Moment hierarchy for the mixed-field Ising antiferromagnet on the triangular kagome lattice, J = (1, 1), g = 1, h = 1

Spins 1/2 with Pauli matrices X, Y, Z sit on the infinite triangular kagome lattice (a kagome lattice with a small triangle set into each triangle). Its 2D cell has nine sites (A1 to A3, B1 to B6), and B5(0,−1) is B5 shifted by (0,−1) cells. Each cell's 18 bonds form two symmetry classes:
class 1, J₁ = 1: A1–B1, A1–B3, A1–B5(0,−1), A1–B6(0,−1), A2–B1, A2–B2, A2–B4, A2–B5, A3–B2, A3–B3, A3–B4(−1,0), A3–B6(−1,0) (making a connected net)
class 2, J₂ = 1: B1–B2, B1–B3, B2–B3, B4–B5, B4–B6, B5–B6 (making triangles)
H = Σ J ZᵢZⱼ − h Σ Xᵢ − g Σ Zᵢ counts each bond once, with g = 1 and h = 1. Bound the ground-state energy per site, e.

Bounds and proved ranges are rounded outwards (lower ends down, upper ends up). Gaps and percentages come from the printed numbers.

Let z₁, z₂ be the means of ⟨ZZ⟩ over each class, x(A), x(B) those of ⟨X⟩ over each letter's sites and m(A), m(B) those of ⟨Z⟩ over each letter's sites. Then e = (4/3)z₁ + (2/3)z₂ − (1/3)x(A) − (2/3)x(B) − (1/3)m(A) − (2/3)m(B). Squares give a first bound. Products are symmetrized, so that anticommuting strings cancel, and a string outside H is bounded by ±1.
Call A1 site 0 and B1, B3, B5(0,−1), B6(0,−1) sites 1 to 4, with T₁ = Z₀Z₁+Z₀Z₂+Z₀Z₃+Z₀Z₄, T₂ = X₀ and T₃ = Z₀. For V = −1.76 − 0.45 T₁ + T₂ + 0.4 T₃,
  0 ≤ V² = 3.0976 + 1.584 T₁ − 3.52 T₂ − 1.408 T₃ + 0.2025 T₁² − 0.9 T₁T₂ − 0.36 T₁T₃ + T₂² + 0.8 T₂T₃ + 0.16 T₃².
On average T₁ = 4z₁, T₂ = x(A), T₃ = m(A), T₁² ≤ 12 + 4z₂, T₁T₂ = 0, T₁T₃ = 4m(B), T₂² = 1, T₂T₃ = 0 and T₃² = 1, so 6.336 z₁ + 0.81 z₂ − 3.52 x(A) − 1.408 m(A) − 1.44 m(B) ≥ −6.6876.
Call B1 site 0 and A1, A2, B2, B3 sites 1 to 4, with T₁ = Z₀Z₁+Z₀Z₂, T₂ = Z₀Z₃+Z₀Z₄, T₃ = X₀ and T₄ = Z₀. For V = −1.52 − 0.44 T₁ − 0.39 T₂ + T₃ + 0.52 T₄,
  0 ≤ V² = 2.3104 + 1.3376 T₁ + 1.1856 T₂ − 3.04 T₃ − 1.5808 T₄ + 0.1936 T₁² + 0.3432 T₁T₂ − 0.88 T₁T₃ − 0.4576 T₁T₄ + 0.1521 T₂² − 0.78 T₂T₃ − 0.4056 T₂T₄ + T₃² + 1.04 T₃T₄ + 0.2704 T₄².
On average T₁ = 2z₁, T₂ = 2z₂, T₃ = x(B), T₄ = m(B), T₁² ≤ 4, T₁T₂ ≤ 2 + 2z₁, T₁T₃ = 0, T₁T₄ = 2m(A), T₂² = 2 + 2z₂, T₂T₃ = 0, T₂T₄ = 2m(B), T₃² = 1, T₃T₄ = 0 and T₄² = 1, so 3.3616 z₁ + 2.6754 z₂ − 3.04 x(B) − 0.9152 m(A) − 2.392 m(B) ≥ −5.3458.
Multiplying by 0.09409 and 0.2193 and adding gives e ≥ −1.80158 + R, with the remainder R = −0.00002 z₁ + 0.00374 z₂ − 0.00214 x(A) + 0.000006 x(B) − 0.00016 m(A) − 0.00662 m(B) (rounded away from zero). Since z₁ ≤ 1, z₂ ≥ −1, x(A) ≤ 1, x(B) ≥ −1, m(A) ≤ 1 and m(B) ≤ 1, R ≥ −0.01269. So e ≥ −1.8143.

Any state bounds e from above. These repeat a unit along the given cell vectors, perhaps with commuting or disjoint gates on top, so that interval arithmetic can evaluate them on the infinite lattice.
optimized unit | repeated by | e ≤
nine unentangled spins | (1,0) (0,1) | −1.3129
nine spins with 18 commuting gates exp(−iθSᶻSᶻ), one a bond, in local axes | (1,0) (0,1) | −1.3548
one 16-site and one 11-site cluster | (1,1) (1,−2) | −1.3614
one 10-site and one 8-site cluster joined by two 4-site and two 3-site gates | (1,0) (1,−2) | −1.3926

The matrix ⟨P†Q⟩ over any list of operators is positive semidefinite in every state. A ground state averaged over symmetries keeps its energy, so entries can be equated under translations and 12 point operations, and many vanish or coincide by spin symmetries and time reversal. Optimizing over the remaining entries, or moments, is a semidefinite program, whose dual certificate is verified in interval arithmetic. Lists are centred on A1 and B1, with 1 included, and reach is the sum of an operator's sites' distances from the centre, in bonds. For example, with A1, B1, B3, B5(0,−1) as sites 0 to 3, the matrix's real part includes
P \ Q | Z₀ | Z₁ | Z₂ | Z₃ | iY₀
Z₀ | 1 | z₁ | z₁ | z₁ | x(A)
Z₁ | z₁ | 1 | z₂ | ⟨Z₁Z₃⟩ | 0
Z₂ | z₁ | z₂ | 1 | ⟨Z₂Z₃⟩ | 0
Z₃ | z₁ | ⟨Z₁Z₃⟩ | ⟨Z₂Z₃⟩ | 1 | 0
iY₀ | x(A) | 0 | 0 | 0 | 1

rung | operators added (how many at each centre) | moments | e ≥ | relative gap to −1.3926 | seconds
1 | X, Y, Z to reach 1 (15+15); H's own bond strings to reach 1 (4+4) | 44 | −1.4699 | 5.6% | <0.1
2 | X, Y, Z to reach 2 (33+30); H's own bond strings to reach 4 (18+15) | 177 | −1.4542 | 4.4% | <0.1
3 | other Pauli strings on bonds to reach 2 (48+56) | 594 | −1.4156 | 1.7% | 0.3
4 | products of spins two steps apart to reach 2 (90+72) | 1308 | −1.4117 | 1.4% | 2
5 | X, Y, Z to reach 3 (57+54); H's own bond strings to reach 5 (26+25); other Pauli strings on bonds to reach 3 (112+104); products of spins two steps apart to reach 3 (126+126); three-spin products to reach 2 (162+162) | 6822 | −1.4074 | 1.1% | 120
Three-spin products live on connected triples.

Starting from rung 4's −1.4117, each group of operators is either dropped or extended by one shell, and the extensions' gains were used to choose rung 5:
operators | e ≥ if dropped | next reach (how many) | moments | e ≥ if extended
X, Y, Z | −1.4160 | 3 (57+54) | 1893 | −1.4107
H's own bond strings | −1.4183 | 5 (26+25) | 1555 | −1.4115
other Pauli strings on bonds | −1.4274 | 3 (112+104) | 2276 | −1.4094
products of spins two steps apart | −1.4156 | 3 (126+126) | 2107 | −1.4104
three-spin products | absent | 2 (162+162) | 1706 | −1.4100
Dropping other Pauli strings on bonds costs most, 0.0157 or 82% of that rung's gap. Of the extensions that were run, that of other Pauli strings on bonds gains most, 0.0023 or 12% of that rung's gap.

Rung 5 raises the −1.8143 worked out above to −1.4074, with a separate certificate that isn't printed. So −1.4074 ≤ e ≤ −1.3926, which is 0.0797 to 0.0945 below the unentangled state's −1.3129. Diagonalizing 9 sites with periods (1,0) (0,1) gives an uncertified −1.4083, which the lower bound rules out for the infinite lattice. Minimizing and maximizing a mean under rung 4 and e ≤ −1.3926 bounds it too.
symmetry-averaged mean | rung 5, uncertified | best trial state | proved range
z₁ | −0.301 | −0.267 | −0.513 to −0.181
z₂ | −0.107 | −0.122 | −0.285 to 0.244
x(A) | 0.750 | 0.781 | not run
x(B) | 0.764 | 0.791 | not run
m(A) | 0.017 | 0.039 | not run
m(B) | 0.254 | 0.232 | 0.003 to 0.550
ZZ on A1–B2 (2 steps) | 0.207 | not run | −0.257 to 0.543
ZZ on A1–A2 (2 steps) | 0.048 | not run | −0.213 to 0.453
ZZ on A1–B4 (3 steps) | −0.017 | not run | −0.479 to 0.541
ZZ on A1–B5 (3 steps) | −0.017 | not run | not run
ZZ on A1–B6 (4 steps) | 0.017 | not run | not run

At other values of g, rung 4 and a state with commuting gates, its repeating unit and angles chosen afresh for each row, give these bounds, beside some of the rung's uncertified means:
g | e ≥ | e ≤ | relative gap | m(A) | m(B) | ZZ on A1–B2
0.25 | −1.3263 | −1.2747 | 4.0% | −0.004 | 0.07 | 0.17
0.5 | −1.3438 | −1.2897 | 4.2% | −0.01 | 0.14 | 0.18
0.75 | −1.3724 | −1.3148 | 4.4% | −0.002 | 0.21 | 0.19
1.25 | −1.4607 | −1.4056 | 3.9% | 0.03 | 0.31 | 0.23
1.5 | −1.5187 | −1.4653 | 3.6% | 0.05 | 0.35 | 0.25
2 | −1.6592 | −1.6072 | 3.2% | 0.12 | 0.41 | 0.28